Bottom of the lowest band, from local energies, in an orthorhombic lattice with space group Pbcm

A particle in the infinite continuum has H = −∇² + V, where

V = 2.5 C₁ − 4 C₂ − 2.5 C₃
C₁ = cos x
C₂ = sin x sin y
C₃ = sin x cos y sin z

The coordinates are the phases bᵢ·r of the cell's reciprocal basis, so ∇² = ∂x² + 1.5∂y² + 2∂z², with energies in units of ħ²b₁²/2m. Reciprocal vectors G = (h, j, l) have integer entries, and |G|² = h² + 1.5j² + 2l². Bound the least energy E₀, which is measured from V's mean.

Bounds are rounded outwards (lower ones down, upper ones up). Percentages come from the printed numbers.

Term by term V ≥ −(2.5×1 + 4×1 + 2.5×1) = −9, and subdividing the cell proves V ≥ v = −5.34. To improve on E₀ ≥ −5.34, write H = (∇ + ∇S)†·(∇ + ∇S) + ε, with S real and periodic. Here ε = V + ∇²S − |∇S|² is the local energy of exp(−S). The first term is nonnegative and annihilates exp(−S), so min ε ≤ E₀ ≤ max ε (Barta).

Build S from C₁, C₂ and C₃. Each symmetrized wave C below has −∇²C = tC, so its coefficient in ∇Cᵢ·∇Cⱼ is that in CᵢCⱼ times (tᵢ + tⱼ − t)/2.

wave | t | size at most
C₁ | 1 | 1
C₂ | 2.5 | 1
C₃ | 4.5 | 1
C₄ = cos 2x | 4 | 1
C₅ = sin 2x sin y | 5.5 | 1
C₆ = cos 2y | 6 | 1
C₇ = sin 2x cos y sin z | 7.5 | 1
C₈ = sin 2y sin z | 8 | 1
C₉ = cos 2z | 8 | 1
C₁₀ = cos 2x cos 2y | 10 | 1
C₁₁ = cos 2x sin 2y sin z | 12 | 1
C₁₂ = cos 2x cos 2z | 12 | 1
C₁₃ = cos 2y cos 2z | 14 | 1
C₁₄ = cos 2x cos 2y cos 2z | 18 | 1

C₁² = 1/2 + (1/2) C₄, so |∇C₁|² = 1/2 − (1/2) C₄
C₁C₂ = (1/2) C₅, so ∇C₁·∇C₂ = −(1/2) C₅
C₁C₃ = (1/2) C₇, so ∇C₁·∇C₃ = −(1/2) C₇
C₂² = 1/4 − (1/4) C₄ − (1/4) C₆ + (1/4) C₁₀, so |∇C₂|² = 5/8 − (1/8) C₄ + (1/8) C₆ − (5/8) C₁₀
C₂C₃ = (1/4) C₈ − (1/4) C₁₁, so ∇C₂·∇C₃ = −(1/8) C₈ + (5/8) C₁₁
C₃² = 1/8 − (1/8) C₄ + (1/8) C₆ − (1/8) C₉ − (1/8) C₁₀ + (1/8) C₁₂ − (1/8) C₁₃ + (1/8) C₁₄, so |∇C₃|² = 9/16 − (5/16) C₄ + (3/16) C₆ − (1/16) C₉ + (1/16) C₁₀ − (3/16) C₁₂ + (5/16) C₁₃ − (9/16) C₁₄

For S = s₁C₁ + s₂C₂ + s₃C₃, ε has mean −0.5 s₁² − 0.625 s₂² − 0.5625 s₃², and its terms include C₁ times 2.5 − s₁, C₂ times −4 − 2.5 s₂ and C₃ times −2.5 − 4.5 s₃.

The coefficients 2.5, −1.6 and −5/9 would make ∇²S cancel V. Tuned for a term-by-term estimate, S = −0.56 C₂ − 0.55 C₃ gives
ε = −0.36615625 + 2.5 C₁ − 2.6 C₂ − 0.025 C₃ + 0.13373125 C₄ − 0.09591875 C₆ + 0.077 C₈ + 0.01890625 C₉ + 0.17709375 C₁₀ − 0.385 C₁₁ + 0.05671875 C₁₂ − 0.09453125 C₁₃ + 0.17015625 C₁₄.
The waves add up to at most 6.335 in size, so E₀ ≥ −6.71, which is no better than v.

Tuned for the true minimum, S = 0.74 C₁ − 0.87 C₂ − 0.38 C₃ gives
ε = −0.8280875 + 1.76 C₁ − 1.825 C₂ − 0.79 C₃ + 0.4135375 C₄ − 0.6438 C₅ − 0.1216875 C₆ − 0.2812 C₇ + 0.08265 C₈ + 0.009025 C₉ + 0.4640375 C₁₀ − 0.41325 C₁₁ + 0.027075 C₁₂ − 0.045125 C₁₃ + 0.081225 C₁₄.
Subdivision proves −2.76 ≤ ε ≤ 2.7 everywhere.

Since min ε is concave in S, it can be maximized numerically, and then proved by subdivision. The listed waves join S in order of their terms' sizes in the last ε above. The shortfall is measured from the upper end of −2.2950 ≤ E₀ ≤ −2.2949, which Ritz's method and a Schur complement give in 605 fully symmetric functions (the ground state is positive, so it has that symmetry).

waves in S | rounded coefficients of C₁, C₂, C₃ | E₀ ≥ | relative shortfall | time
C₁, C₂ and C₃ | 0.74, −0.88, −0.38 | −2.751 | 20% | 0.1 s
+ C₅, C₁₀ | 0.75, −0.97, −0.38 | −2.691 | 17% | 0.1 s
+ C₄, C₇, C₁₁ | 0.92, −1.0, −0.44 | −2.482 | 8.2% | 0.8 s
+ C₆, C₈, C₉, C₁₂, C₁₃, C₁₄ | 0.98, −1.1, −0.45 | −2.405 | 4.8% | 0.5 s
+ 14 more from the previous row's ε | 1.1, −1.2, −0.48 | −2.331 | 1.6% | 1.1 s

Add one wave to C₁, C₂ and C₃ and optimize again, for six of the eleven others. C₄ with a rounded coefficient of 0.031 gives E₀ ≥ −2.728 (removing 5.0% of the shortfall), C₁₀ with 0.023 gives −2.693 (13%) and C₁₁ with −0.015 gives −2.715 (7.9%). C₅, C₆ and C₇ each remove little or nothing.

Second-order perturbation theory gives −2.5²×(1/2)/1 − 4²×(1/4)/2.5 − 2.5²×(1/8)/4.5 ≈ −4.899, which is provably too low, by about 113% of |E₀|.